The anatomy of a DQG certificate for the pentalene radical anion (C₈H₆⁻), (9e, 8o)

The model geometry is planar D2h, with these bond lengths in Å: C1–C2, C1–C8, C4–C5, C5–C6 1.40; C2–C3, C3–C4, C6–C7, C7–C8 1.41; C3–C7 1.42; C1–H1, C5–H4 1.08; C2–H2, C4–H3, C6–H5, C8–H6 1.08. Angles: C1–C2–C3 107°, H2–C2–C3 127°. H is the Coulomb Hamiltonian of 9 electrons in the 8 natural orbitals of a ²Au CASSCF/6-31G solution, with 23 inner orbitals (8 ag, 4 b₃g, 6 b₁u, 5 b₂u) kept full. This finite model is defined by its integrals in double precision, and its lower bounds say nothing about the continuum.

Orbitals (D2h labels; main atomic weights):
1 (b₃u): π(C–C); C3/C7 2p 70%, C2/C4/C6/C8 2p 28%
2 (b₂g): π(C–C); C2/C4/C6/C8 2p 51%, C1/C5 2p 49%
3 (b₁g): π(C–C); C2/C4/C6/C8 2p 67%, C3/C7 2p 32%
4 (b₃u): π(C–C); C1/C5 2p 67%, C2/C4/C6/C8 2p 17%
5 (au): nonbonding π; C2/C4/C6/C8 2p 98%
6 (b₂g): π*(C–C); C1/C5 2p 50%, C2/C4/C6/C8 2p 49%
7 (b₁g): π*(C–C); C3/C7 2p 66%, C2/C4/C6/C8 2p 32%
8 (b₃u): π*(C–C); C2/C4/C6/C8 2p 54%, C1/C5 2p 30%

The determinant Φ with occupations |22221000⟩ and unpaired spins up lies at −306.2187 hartree. E is H's lowest doublet eigenvalue, in millihartree (mEh) from there, and −E will be called the correlation energy. Which spin and symmetry blocks of the D, Q and G conditions carry the lower bound, and which squares hold its slack?

Energy bounds are rounded outwards (lower ones down, upper ones up). The gaps and percentages that follow come from the printed numbers, except the channels' shares in Φ and Ψ, which are rounded to add up to 100%.

⟨H⟩ is linear in the one- and two-electron density matrices (the moments), so its minimum under conditions that every state obeys is a lower bound, here certified in interval arithmetic. The minimizing moments are called the optimum. With annihilators a, occupations n = a†a and their total N, ⟨B†B⟩ ≥ 0 for any linear combination B of monomials aa (D), a†a† (Q) or a†a (G). For aaa (T1) or a†aa (T2), the three-electron terms cancel in ⟨B†B + BB†⟩ ≥ 0. T2′ is ⟨B†B + CC†⟩ ≥ 0, where C is of type a†aa and B adds single annihilators to it. The moments are averaged over the doublet (Φ's and Ψ's below, too), and obey the sum rules ⟨S²⟩ = 3/4 and ⟨X(N − 9)⟩ = 0 for X = 1 or a†a. So the 9 electrons form 12 singlet and 24 triplet pairs, and the 7 holes 15/2 and 27/2. The singlet operators are P(p,q) = (a_p↑a_q↓ + a_q↑a_p↓)/√2, P(p,p) = a_p↑a_p↓ and C(p,q) = (a†_p↑a_q↑ + a†_p↓a_q↓)/√2, and the triplets are represented by R(p,q) = a_p↑a_q↑ and M(p,q) = a†_p↑a_q↓. Each condition thus splits into a singlet and a triplet channel, which are matrices with a row for each operator.

Full CI (582 ²Au functions) gives a state Ψ with the leading weights |22221000⟩ 0.869, |21221100⟩ 0.018, |22121010⟩ 0.018, |21211101⟩ 0.013, |22201200⟩ 0.010, |22211001⟩ 0.0065 and occupations 1.975, 1.940, 1.939, 1.932, 1.005, 0.088, 0.062, 0.058. Another doublet lies only about 47 mEh higher, so an optimum may resemble a mixture of states more than Ψ. Ψ proves E ≤ −90.98 and is numerically exact, so a lower bound's gap to that is its own slack. DQG gives E ≥ −128.8 in 0.08 s, a gap of 37.82 mEh, or 42% of the correlation energy.

The multipliers found write H − L = Σ w B†B, with L the bound and w ≥ 0 in mEh, up to the sum rules and the spin average. So in Φ the squares add up to −L = 128.8 mEh. These are the largest, with the leading terms of each normalized B (all such details are uncertified).
block | terms of B that annihilate Φ | its other terms | w | ⟨B†B⟩ in Φ | product
G singlet B₂u | 0.39 C(4,7) − 0.39 C(5,6) − 0.35 C(1,3) + … | 0.15 C(5,2) − 0.14 C(6,5) + 0.09 C(7,4) − 0.06 C(7,1) + 0.06 C(8,3) | 430 | 0.037 | 15.9
G singlet B₁u | 0.45 C(6,8) − 0.37 C(3,5) + 0.36 C(8,6) + … | −0.14 C(5,3) + 0.09 C(7,5) + 0.07 C(6,4) − 0.03 C(6,1) | 622 | 0.019 | 11.8
G triplet Ag | 0.58 M(1,8) + 0.55 M(2,6) + 0.41 M(3,7) + … | 0.17 M(5,5) − 0.09 M(6,2) − 0.08 M(7,3) − 0.06 M(8,4) − 0.03 M(8,1) | 304 | 0.033 | 10.0
G singlet Ag | 0.51 C(3,7) − 0.38 C(4,8) + 0.37 C(7,7) + … | 0.24 C(1,1) − 0.17 C(4,4) − 0.16 C(2,2) + 0.12 C(3,3) + 0.11 C(7,3) + … | 286 | 0.030 | 8.58
That is 36% of the sum.

In Ψ they add up to the gap, and the bound would be exact if every B annihilated Ψ. These are the largest there.
block | terms of B that annihilate Φ | its other terms | w | ⟨B†B⟩ in Ψ | product
G singlet B₁u | 0.45 C(6,8) − 0.37 C(3,5) + 0.36 C(8,6) + … | −0.14 C(5,3) + 0.09 C(7,5) + 0.07 C(6,4) − 0.03 C(6,1) | 622 | 0.0053 | 3.30
G singlet B₂u | 0.39 C(4,7) − 0.39 C(5,6) − 0.35 C(1,3) + … | 0.15 C(5,2) − 0.14 C(6,5) + 0.09 C(7,4) − 0.06 C(7,1) + 0.06 C(8,3) | 430 | 0.0071 | 3.05
G singlet Ag | 0.51 C(3,7) − 0.38 C(4,8) + 0.37 C(7,7) + … | 0.24 C(1,1) − 0.17 C(4,4) − 0.16 C(2,2) + 0.12 C(3,3) + 0.11 C(7,3) + … | 286 | 0.0081 | 2.32
D triplet B₂u | 0.70 R(1,7) − 0.45 R(4,7) + 0.45 R(3,8) + … | 0.02 R(2,5) + … | 144 | 0.015 | 2.16
That is 29% of the sum.

Each channel's share of those two sums, over all its squares before rounding, and the bound without it:
channel | rows | in Φ | in Ψ | E ≥ without it | factor on the gap
D singlet | 36 | 15% | 11% | −134.1 | ×1.14
D triplet | 28 | < 1% | 7% | −129.3 | ×1.01
Q singlet | 36 | 26% | 16% | −146.9 | ×1.48
Q triplet | 28 | < 1% | 2% | −128.9 | ×1.00
G singlet | 64 | 38% | 37% | −441 | ×9.25
G triplet | 64 | 21% | 27% | −140.5 | ×1.31

Without the G singlet, the optimum violates G, for example on orbitals 6, 8 [π*(C–C)]. Take B₁ = a†₆↑a₈↑ and B₂ = a†₆↓a₈↓.
rounded mean of | Ψ | optimum
B₁†B₁ = (1−n₆↑)n₈↑ = n₈↑ − n₆↑n₈↑ | 0.028 | −0.043
B₂†B₂ = (1−n₆↓)n₈↓ = n₈↓ − n₆↓n₈↓ | 0.028 | −0.043
B₁†B₂ = a†₈↑a₆↑a†₆↓a₈↓ = −a†₆↓a†₈↑a₈↓a₆↑ | 0.009 | −0.135
The last column's −0.043 for B₁ is already impossible, and the cross term makes it worse. For B = B₁ + B₂, ⟨B†B⟩ = −0.043 − 0.043 − 2×0.135 = −0.356, against 0.074 in Ψ.

Without the Q singlet, the optimum violates Q, for example on orbital 5 [nonbonding π]. For B = a†₅↑a†₅↓, B†B = (1−n₅↑)(1−n₅↓) = 1 − n₅↑ − n₅↓ + n₅↑n₅↓ has the mean 0.011 in Ψ, but −0.062 in that optimum.

Without the G triplet, the optimum violates G, for example on orbitals 6, 8 [π*(C–C)]. Take B₁ = a†₈↑a₆↓ and B₂ = a†₆↑a₈↓.
rounded mean of | Ψ | optimum
B₁†B₁ = n₆↓(1−n₈↑) = n₆↓ − n₆↓n₈↑ | 0.034 | 0.014
B₂†B₂ = (1−n₆↑)n₈↓ = n₈↓ − n₆↑n₈↓ | 0.019 | −0.004
B₁†B₂ = a†₆↓a₈↑a†₆↑a₈↓ = −a†₆↑a†₆↓a₈↓a₈↑ | −0.009 | −0.019
The last column's −0.004 for B₂ is already impossible, and the cross term makes it worse. For B = B₁ + B₂, ⟨B†B⟩ = 0.014 − 0.004 − 2×0.019 = −0.028, against 0.035 in Ψ.

Without the D singlet, the optimum violates D, for example on orbitals 2, 3, 4 [π(C–C)] and 6, 7, 8 [π*(C–C)]. Take B₁ = a₆↓a₂↑, B₂ = a₈↓a₄↑ and B₃ = a₇↑a₃↓.
rounded mean of | Ψ | optimum
B₁†B₁ = n₂↑n₆↓ | 0.0285 | 0.0363
B₂†B₂ = n₄↑n₈↓ | 0.0200 | 0.0131
B₃†B₃ = n₃↓n₇↑ | 0.0183 | 0.0103
B₁†B₂ = a†₂↑a†₆↓a₈↓a₄↑ | −0.0112 | −0.0191
B₁†B₃ = a†₂↑a†₆↓a₇↑a₃↓ | −0.0011 | −0.0036
B₂†B₃ = a†₄↑a†₈↓a₇↑a₃↓ | −0.0042 | −0.0108
For B = B₁ + 2B₂ + 2B₃, the last column gives ⟨B†B⟩ = 0.0363 + 4×0.0131 + 4×0.0103 − 4×0.0191 − 4×0.0036 − 8×0.0108 = −0.0473, against 0.0989 in Ψ.

Dropping a single symmetry block of G gives these lower bounds, and factors on the gap.
symmetry | rows | singlet | triplet
Ag | 18 | −155.0 (×1.69) | −133.3 (×1.12)
B₃g | 14 | −135.4 (×1.17) | −129.9 (×1.03)
B₁u | 16 | −322 (×6.11) | −135.2 (×1.17)
B₂u | 16 | −227.9 (×3.62) | −132.2 (×1.09)

Adding three-index channels to DQG, one at a time:
added | rows | E ≥ | gap closed | seconds
T1 doublet | 168 | −106.50 | 59% | 0.2
T1 quartet | 56 | −119.8 | 24% | 0.09
T2′ doublet | 520 | −93.98 | 92% | 0.9
T2′ quartet | 224 | −112.6 | 43% | 0.2
all four | 968 | −93.78 | 93% | 1.2